Freezing one spin at a time: a lower bound for a 12-site piece of the triangular lattice in the Hubbard model

The sites, with one orbital each, lie on a triangular grid:

       1   2
 3   4       5
   6   7       8   9
        10  11  12

The 16 nearest-neighbour bonds are 1–2, 3–4, 6–7, 8–9, 10–11–12, 1–4, 2–5, 3–6, 4–6, 4–7, 5–8, 7–10, 8–11, 8–12 and 9–12. The Hamiltonian is H = −t Σ hᵢⱼ + U Σ nᵢ↑nᵢ↓, where hᵢⱼ = Σσ (c†ᵢσ cⱼσ + h.c.) hops along a bond. Here t = 1 and U = 6, so energies are in units of t.

We bound E₀, the lowest energy of this finite lattice model with 12 electrons, from below using only 12×12 matrices.

Bounds are rounded outwards (lower ones down, upper ones up), unless marked “about”. Gaps and percentages come from the printed numbers.

The one-electron levels are −2.8657, −2.6855, −1.4976, −0.9578, −0.3349, 0, 0.6578, 0.8081, 1.2713, 1.6933, 1.7491 and 2.1620, so 12 free electrons close a shell below a gap of 0.6578. Minimizing the one-body part and the interaction separately gives about −16.68. From above, the best determinant found, which breaks spin symmetry with |n↑ − n↓| up to 0.90, gives −4.481 and a Lanczos vector of spin 0 over 853,776 determinants gives E₀ ≤ −5.600, a correlation energy of 1.119.

Every multiplet has a state with six electrons of each spin. Write H = H↑ + H↓, where H↑ has the up spins' one-body terms and half of the interaction. The down electrons don't move in H↑ (a Falicov–Kimball model), so its minimum is found by freezing them on six sites, raising those by 3, and filling the lowest six levels. H↓ has the same minimum. There are 924 patterns, in 472 symmetry classes, and all were bounded in interval arithmetic in 0.01 s. These are the lowest eight and the highest two. A bond is cut if just one of its ends holds a frozen electron.

frozen on | equivalent patterns | bonds cut | moving electrons there | energy ≥
{2, 4, 6, 8, 10, 12} | 1 | 14 | 0.83 | −3.8909
{2, 4, 6, 8, 9, 11} | 2 | 12 | 0.84 | −3.6302
{2, 4, 6, 8, 9, 10} | 2 | 13 | 0.82 | −3.6065
{1, 4, 6, 8, 10, 12} | 2 | 12 | 0.82 | −3.5459
{2, 3, 6, 7, 8, 12} | 2 | 11 | 0.87 | −3.5137
{2, 3, 6, 8, 10, 12} | 2 | 12 | 0.85 | −3.4728
{2, 4, 6, 7, 8, 12} | 2 | 11 | 0.88 | −3.4721
{2, 3, 4, 7, 8, 11} | 2 | 12 | 0.80 | −3.4529
{1, 2, 4, 5, 7, 10} | 2 | 5 | 0.71 | −1.7870
{1, 2, 3, 4, 5, 6} | 2 | 3 | 1.17 | −1.7668

With {2, 4, 6, 8, 10, 12} frozen, the filled levels are −1.558, −1.353, −0.637, −0.236, −0.107 and 0, and the next is 2.853. No pattern cuts more than its 14 bonds. Before rounding, the filled levels add up to the table's first energy, so E₀ ≥ 2×(−3.8909) = −7.7818. That closes 80% of the distance from −16.68 to the upper bound and leaves 195% of the correlation energy.

Nothing yet makes the frozen and the moving electrons share one density, as the two spins do at Sᶻ = 0 in any multiplet. Adding Σ wᵢ(nᵢ↑ − nᵢ↓) to H↑ and subtracting it from H↓ leaves H unchanged, and keeps the halves mirror images. A moving electron now pays wᵢ and a frozen one −wᵢ. The table gives mean densities per spin and site for the pattern above, each rounded on its own, and tuned values of w, with w₁ = 0.

equivalent sites | frozen | moving | trial state | w
1, 5 | 0 | 0.89 | 0.51 | 0
2 | 1 | 0.12 | 0.50 | −0.02
3, 9 | 0 | 0.86 | 0.49 | −0.39
4, 8 | 1 | 0.16 | 0.51 | −0.31
6, 12 | 1 | 0.13 | 0.50 | −0.4
7, 11 | 0 | 0.84 | 0.49 | −0.29
10 | 1 | 0.11 | 0.50 | −0.3

lowest patterns now | bonds cut | filled levels' sum ≥ | Σw over the pattern | energy ≥
{1, 3, 5, 7, 9, 11} | 14 | −4.9209 | −1.36 | −3.5609
{1, 2, 3, 5, 7, 11} | 10 | −4.5470 | −0.99 | −3.5570
{2, 4, 6, 8, 10, 12} | 14 | −5.2930 | −1.74 | −3.5530
{1, 4, 5, 6, 9, 11} | 12 | −4.9397 | −1.39 | −3.5497
{1, 5, 6, 7, 9, 11} | 13 | −4.9148 | −1.37 | −3.5448
{1, 3, 5, 7, 8, 11} | 12 | −4.8173 | −1.28 | −3.5373

So E₀ ≥ 2×(−3.5609) = −7.1218, and the gap shrinks by 30%, to 136% of the correlation energy. For other U and electron numbers N the same steps give:

U | N | a lowest pattern at w = 0 | bonds cut | E₀ ≥ | with tuned w | E₀ ≤ (determinant)
−4 | 12 | {1, 3, 5, 7, 9, 11} | 14 | −33.751 | −32.903 | −31.073
0.5 | 12 | {2, 4, 6, 8, 10, 12} | 14 | −15.510 | −15.197 | −15.125
2 | 12 | {2, 4, 6, 8, 10, 12} | 14 | −12.574 | −11.653 | −10.519
4 | 12 | {2, 4, 6, 8, 10, 12} | 14 | −9.751 | −8.916 | −6.374
8 | 12 | {2, 4, 6, 8, 10, 12} | 14 | −6.376 | −5.875 | −3.423
16 | 12 | {2, 4, 6, 8, 10, 12} | 14 | −3.519 | −3.325 | −1.740
6 | 6 | {1, 2, 5} | 2 | −12.836 | −12.130 | −10.018
6 | 8 | {1, 3, 6, 9} | 7 | −12.522 | −12.081 | −9.271
6 | 10 | {2, 3, 7, 9, 11} | 12 | −10.785 | −10.470 | −7.742
6 | 14 | {2, 4, 6, 7, 8, 11, 12} | 10 | 1.002 | 2.122 | 4.824
6 | 16 | {1, 4, 6, 7, 8, 10, 11, 12} | 6 | 12.515 | 13.173 | 15.631
6 | 18 | {1, 2, 3, 4, 5, 7, 8, 10, 11} | 6 | 25.560 | 26.113 | 27.632